An infinite checkered ladder of GeS, with a cell of 8.5 bohr and model ions

The chain runs along x with period a = 8.5 bohr, and each cell holds Ge at (0, 2.15, 0), (1/2, −2.15, 0) and S at (0, −2.15, 0), (1/2, 2.15, 0), given as (x/a, y, z) with y and z in bohr. The atoms are clamped model ions, with Z = 4, r_c = 0.95 for Ge, and Z = 6, r_c = 0.8 for S. They repel as point charges, and attract an electron by −Z[erf(2r/r_c + 2) + erf(2r/r_c − 2)]/2r. Electrons, N = 20 per cell, move in all of three-dimensional space with kinetic energy p²/2 and repulsion 1/r (atomic units). Bound the ground-state energy per cell, e, in the limit of long periodic supercells. Then do the same for a second geometry (alternating linear chain), with N = 10. That chain runs along x with period a = 8.1 bohr, and each cell holds Ge at (0, 0, 0) and S at (1/2, 0, 0), given as (x/a, y, z) with y and z in bohr.

Bounds are rounded outwards (lower ones down, upper ones up). Gaps, percentages and bounds on energy differences come from the printed numbers.

From below. Replace the repulsion by erf(r/s)/r with s = 1.5, which is smaller and has a positive Fourier transform. Its energy then lies above its tangent at any reference charge (Onsager). Neutralize each ion by Gaussian clouds ∝ exp(−r²/w²), with the charges Ge 4 (w = 2.1); S 6 (w = 1.6). The electrons become independent, and a cloud of charge q adds q erf(r/√(w² + s²))/r to its ion's potential, which makes it short-ranged:

r | 0.4 | 0.9 | 2 | 3 | 4
Ge | 1.2 | −0.28 | −0.54 | −0.13 | −0.028
S | 1.9 | −1.3 | −0.59 | −0.11 | −0.015

The constants per cell are −N/(s√π) = −7.523 for the electrons' self-energy, −20.389 for the clouds', and 1.658 from the leftover repulsions Σqq′ erfc(d/√(w² + w′² + s²))/d between sites at distance d. They come from these pairs, at unrounded d:

pair | d | number per cell | energy
Ge–S | 4.250 | 4 | 1.079
Ge–S | 4.300 | 2 | 0.505
Ge–Ge | 6.046 | 2 | 0.054
S–S | 6.046 | 2 | 0.019
Ge–Ge | 8.500 | 2 | 0.001
others | – | – | 0.0002

Neumann walls can only lower the levels, so cut space at a centred tube of cross-section 15 × 11. Outside it the potential exceeds −0.0047, so nothing there lies below the Fermi level, −0.0172. Each screened ion's potential is negative from the walls on, so adding its mirror images lowers the potential inside and makes it periodic. Those bands are certified with 4435 cosine and plane waves, where a Schur complement for the others costs 0.013, and on 14 k-points, where concavity in k costs 0.0070. With both allowances they sum to at least −6.204, and the occupied ones, with all but the farthest waves' part of that complement, are:

band | parity | near k = 0 | sampled range | electrons | energy
1 | even in z | −0.712 | −0.712 to −0.682 | 2 | −1.399
2 | even in z | −0.652 | −0.675 to −0.652 | 2 | −1.321
3 | even in z | −0.350 | −0.420 to −0.350 | 2 | −0.795
4 | even in z | −0.320 | −0.410 to −0.314 | 2 | −0.720
5 | even in z | −0.295 | −0.295 to −0.204 | 2 | −0.490
6 | even in z | −0.257 | −0.257 to −0.189 | 2 | −0.444
7 | odd in z | −0.207 | −0.207 to −0.167 | 2 | −0.382
8 | even in z | −0.185 | −0.185 to −0.046 | 2 | −0.229
9 | odd in z | −0.138 | −0.158 to −0.138 | 2 | −0.287
10 | even in z | −0.080 | −0.097 to −0.017 | 2 | −0.129
The energies total −6.196. Concavity, the farthest waves and rounding take off another 0.008.

From above. Take Bloch orbitals that vanish on the walls (3883 waves, periodic parts frozen around each of 5 k-points). Confining the electric field to the tube can only raise its energy (Thomson), which bounds the electrostatics by an Ewald sum over mirror images, whose cores only repel. The freezing damps exchange at separation r by no more than a factor 1 − (r/23)², and what lies beyond is negative and dropped.

trial state | kinetic | ions and Hartree ≤ | exchange ≤ | e ≤ | time
unpolarized | 9.775 | −30.486 | −5.819 | −26.53 | 6 s

The lower bound depends on the clouds as follows, each with its own s. The sums list the three constants in the order above, and gaps are relative to the trial state's exchange energy.

clouds | s | constants + bands | e ≥ | gap to −26.53, over 5.819 | time
points (w = 0) | 2.3 | −4.906 − 25.511 + 0.298 − 6.142 | −36.27 | 167% | 8 s
Ge 4 (w = 2.1); S 6 (w = 1.6) | 1.5 | −7.523 − 20.389 + 1.658 − 6.204 | −32.46 | 102% | 9 s

At fixed clouds, s trades two losses, measured here in the best trial state: the dropped repulsion erfc(r/s)/r, mirror images included, and the energy of the density's fluctuations about its mean.

s | dropped repulsion | fluctuations | constants + bands | e ≥
0.68 | 0.503 | 11.2 | −16.594 − 23.119 + 0.938 − 1.436 | −40.22
1 | 1.11 | 6.29 | −11.284 − 22.182 + 1.141 − 2.490 | −34.82
1.5 | 2.54 | 3.17 | −7.523 − 20.389 + 1.658 − 6.204 | −32.46
1.9 | 4.05 | 2.06 | −5.939 − 18.869 + 2.276 − 10.670 | −33.21
2.2 | 5.34 | 1.55 | −5.129 − 17.756 + 2.867 − 14.377 | −34.40

The walls can also be moved in. The spreads are the electrons' uncertified rms y and z.

tube | potential outside ≥ | e ≥ (Neumann) | spread | e ≤ (Dirichlet) | spread
11 × 7 | −0.21 | −33.29 | some at the floor | −25.98 | 2.43, 1.16
13 × 9 | −0.035 | −32.53 | some at the floor | −26.43 | 2.49, 1.29
15 × 11 | −0.0047 | −32.46 | 2.50, 1.29 | −26.53 | 2.51, 1.33

So −32.46 ≤ e ≤ −26.53, a gap of 0.297 per electron. Per cell it is 102% of the trial exchange energy and 22% of the upper bound's size. Narrowing the tube to 11 × 7 costs 0.83 below and 0.55 above, and there the proved floor outside, which is not sharp, limits the Fermi level. At s = 1.5 the two losses make up 42.8% and 53.5% of the gap, and the band sum's allowances 0.3%, which leaves 3.4% for the rest.

The second chain. With s = 1.5 and the clouds Ge 2.2 (w = 1.9) + 1.8 (w = 2.6); S 6 (w = 1.6), the pair terms include 0.807 from 2 Ge–S at 4.050 and 0.003 from 1 Ge–Ge at 8.100. In a tube of 11 × 11, the floor outside is −0.0041 and the bands fill to −0.0312:

band | parity | near k = 0 | sampled range | electrons | energy
1 | even in y, even in z | −0.688 | −0.688 to −0.675 | 2 | −1.363
2 | even in y, even in z | −0.336 | −0.446 to −0.336 | 2 | −0.798
3 | even in y, even in z | −0.252 | −0.252 to 0.005 | 1.6 | −0.262
4 | odd in y, even in z | −0.185 | −0.185 to −0.157 | 2 | −0.345
5 | even in y, odd in z | −0.185 | −0.185 to −0.157 | 2 | −0.345
6 | even in y, odd in z | 0.048 | −0.035 to 0.048 | 0.2 | −0.007
7 | odd in y, even in z | 0.048 | −0.035 to 0.048 | 0.2 | −0.007
The energies total −3.127. Concavity, the farthest waves and rounding take off another 0.004.

trial state | kinetic | ions and Hartree ≤ | exchange ≤ | e ≤ | time
unpolarized | 4.822 | −15.207 | −2.872 | −13.25 | 2 s

clouds | s | constants + bands | e ≥ | gap to −13.25, over 2.872 | time
points (w = 0) | 2.3 | −2.453 − 12.756 + 0.151 − 2.956 | −18.02 | 166% | 3 s
Ge 4 (w = 2.2); S 6 (w = 1.6) | 1.5 | −3.761 − 10.095 + 0.775 − 3.087 | −16.17 | 102% | 3 s
Ge 2.2 (w = 1.9) + 1.8 (w = 2.6); S 6 (w = 1.6) | 1.5 | −3.761 − 10.087 + 0.810 − 3.131 | −16.17 | 102% | 3 s

s | dropped repulsion | fluctuations | constants + bands | e ≥
0.68 | 0.245 | 5.64 | −8.297 − 11.428 + 0.530 − 0.811 | −20.01
1 | 0.536 | 3.17 | −5.642 − 10.967 + 0.611 − 1.342 | −17.34
1.5 | 1.20 | 1.61 | −3.761 − 10.087 + 0.810 − 3.131 | −16.17
1.9 | 1.89 | 1.04 | −2.969 − 9.341 + 1.035 − 5.188 | −16.47
2.2 | 2.45 | 0.788 | −2.564 − 8.794 + 1.240 − 6.864 | −16.99

tube | potential outside ≥ | e ≥ (Neumann) | spread | e ≤ (Dirichlet) | spread
7 × 7 | −0.12 | −16.47 | some at the floor | −12.86 | 1.16, 1.19
9 × 9 | −0.023 | −16.22 | 1.36, 1.36 | −13.19 | 1.29, 1.26
11 × 11 | −0.0041 | −16.17 | 1.34, 1.34 | −13.25 | 1.30, 1.34

So −16.17 ≤ e ≤ −13.25, a gap of 0.292 per electron. Per formula unit (2 in the first cell and 1 in the second), the second energy minus the first lies between −2.91 and 2.98, though the upper bounds alone differ by 0.02.